Lowest level of a quantum-well structure with 500 meV barriers

In this cross-section the outer rectangles reach to infinity. The inner columns are 8, 8 and 8 nm wide, and the inner rows, from the top, 4 and 5 nm high.

  1    2    3   [4]   5
  6   [7]  [8]  [9]  10
 11  [12] [13] [14] [15]
 16  [17]  18   19   20

Brackets mark the well material, with V = 0 and effective mass m = 0.04. Elsewhere V = 500 meV and m = 0.08. Bound the lowest level E of −∇·c∇ + V in the plane, where c = (38.1/m) meV·nm², and its binding energy below the continuum of the quantum wells. Then bound the probabilities of some well-occupied rectangles.

Bounds, including those on the binding energy and probabilities, are rounded outwards (lower ones down, upper ones up). Gaps, binding energies and the probabilities' ranges come from the printed bounds.

In meV and nm, c = 952.5 in the well and 476.3 outside. Motion along any one column or row costs at least that line's one-dimensional lowest level ε.

line | well widths | ε ≥
column 1, 6, 11, 16 | no well | 500
column 2, 7, 12, 17 | unbounded | 0
column 3, 8, 13, 18 | 9 nm | 57
column 4, 9, 14, 19 | unbounded | 0
column 5, 10, 15, 20 | 5 nm | 121.8
row 1, 2, 3, 4, 5 | 8 nm | 67.1
row 6, 7, 8, 9, 10 | 24 nm | 12
row 11, 12, 13, 14, 15 | unbounded | 0
row 16, 17, 18, 19, 20 | 8 nm | 67.1

The outermost lines put the continuum's edge between 67.194 and 67.195. With ε as the potential along the other axis, and the smaller c throughout, the adiabatic bound is E ≥ 25.9 by columns and 25.9 by rows. Hard walls around a 24×9 nm rectangle give E ≤ 952.5×73π²/5184 ≤ 132.4, too high to show binding.

Hersch's method gives each shared border its own number p, and adds p∫ψ² over that border to the energy on one side and −p∫ψ² on the other, which changes nothing in total. Each rectangle then separates into intervals with these Robin coefficients at their ends (c∂ψ/∂n + pψ = 0), and E is at least the lowest rectangle's level. The table gives each interval's two coefficients and its ground state, with rounded constants and coordinates measured within the rectangle, and adds up the exact levels, each rounded down.

rectangle | x ends: ground state | y ends: ground state | level ≥
1 | (open, −380): exp(0.798x) | (−260, open): exp(−0.546y) | 500 − 303.3 − 142.0 = 54.7
2 | (380, 240): sin(0.285x + 0.34) | (−480, open): exp(−1.01y) | 500 + 38.7 − 483.8 = 54.9
3 | (−240, −290): cosh(0.610x − 1.2) | (−350, open): exp(−0.735y) | 500 − 177.1 − 257.3 = 65.6
4 | (290, 460): sin(0.248(8−x) + 0.47) | (−80, open): exp(−0.0840y) | 58.5 − 6.8 = 51.7
5 | (−460, open): exp(−0.966x) | (−10, open): exp(−0.0210y) | 500 − 444.4 − 0.3 = 55.3
6 | (open, −470): exp(0.987x) | (−50, 260): sin(0.181(4−y) + 0.32) | 500 − 463.9 + 15.6 = 51.7
7 | (470, −50): sin(0.114x + 0.23) | (−70, 480): sin(0.210(4−y) + 0.39) | 12.3 + 41.9 = 54.2
8 | (50, −30): sin(0.0303x + 0.52) | (−20, 350): sin(0.230(4−y) + 0.56) | 0.8 + 50.4 = 51.2
9 | (30, 400): sin(0.171(8−x) + 0.39) | (20, 80): cos(0.156y − 0.13) | 27.8 + 23.3 = 51.1
10 | (−400, open): exp(−0.840x) | (−220, 10): cosh(0.480(4−y) + 0.044) | 500 − 336.0 − 110.0 = 54.0
11 | (open, −460): exp(0.966x) | (20, 50): cos(0.164y − 0.25) | 500 − 444.4 + 12.8 = 68.4
12 | (460, 0): cos(0.157(8−x)) | (80, 70): cos(0.172y − 0.45) | 23.4 + 28.1 = 51.5
13 | (0, 30): cos(0.0602x) | (360, 20): sin(0.225y + 0.54) | 3.4 + 48.3 = 51.7
14 | (−30, 200): sin(0.102(8−x) + 0.45) | (470, −20): sin(0.213y + 0.41) | 9.9 + 43.2 = 53.1
15 | (−200, open): exp(−0.210x) | (440, 220): cos(0.319y − 0.97) | −42.0 + 96.7 = 54.7
16 | (open, −460): exp(0.966x) | (open, −20): exp(0.0420y) | 500 − 444.4 − 0.9 = 54.7
17 | (460, 280): sin(0.246x + 0.47) | (open, −80): exp(0.0840y) | 57.8 − 6.8 = 51.0
18 | (−280, −230): cosh(0.589(8−x) − 1.2) | (open, −360): exp(0.756y) | 500 − 165.2 − 272.2 = 62.6
19 | (230, 120): sin(0.240x + 0.46) | (open, −470): exp(0.987y) | 500 + 27.4 − 463.9 = 63.5
20 | (−120, open): exp(−0.252x) | (open, −440): exp(0.924y) | 500 − 30.3 − 406.6 = 63.1

Hence E ≥ 51.0, set by rectangle 17. Subdividing tightens this. Each row below uses the optimal p on its grid for the lower bound, and Rayleigh–Ritz with piecewise biquadratic functions for the upper one. Those end in exponential tails.

parts per inner side | per open side | numbers p | lower | upper | gap/binding | time
1 | 1 | 31 | 52.13 | 73.30 | 190% | 8 ms
2 | 2 | 142 | 55.12 | 56.98 | 17% | 30 ms
4 | 4 | 604 | 55.77 | 56.14 | 3.3% | 60 ms
8 | 8 | 2488 | 55.986 | 56.074 | 0.79% | 0.5 s
16 | 17 | 10676 | 56.046 | 56.068 | 0.20% | 3.9 s

It binds by 11.126 to 11.149 meV (the table divides by the first), where the adiabatic bound allows 41.3 and the certificate 16.2.

Add a potential ±v where the ground state has probability P. As a trial state it gives E(±v) ≤ E ± vP, so with E ≤ 56.068, Hersch's lower bounds on E(+v) and E(−v) confine P.

place | v | E(+v) ≥ | E(−v) ≥ | proved range of P | best trial state
13 | 5 | 56.873 | 55.039 | 16.1% to 20.6% | 18.3%
8 | 5 | 56.645 | 55.291 | 11.5% to 15.6% | 13.5%
9 | 5 | 56.613 | 55.287 | 10.9% to 15.7% | 13.2%
12 | 5 | 56.572 | 55.305 | 10.0% to 15.3% | 12.6%
the barrier | 5 | 56.145 | 55.824 | 1.5% to 4.9% | 3.2%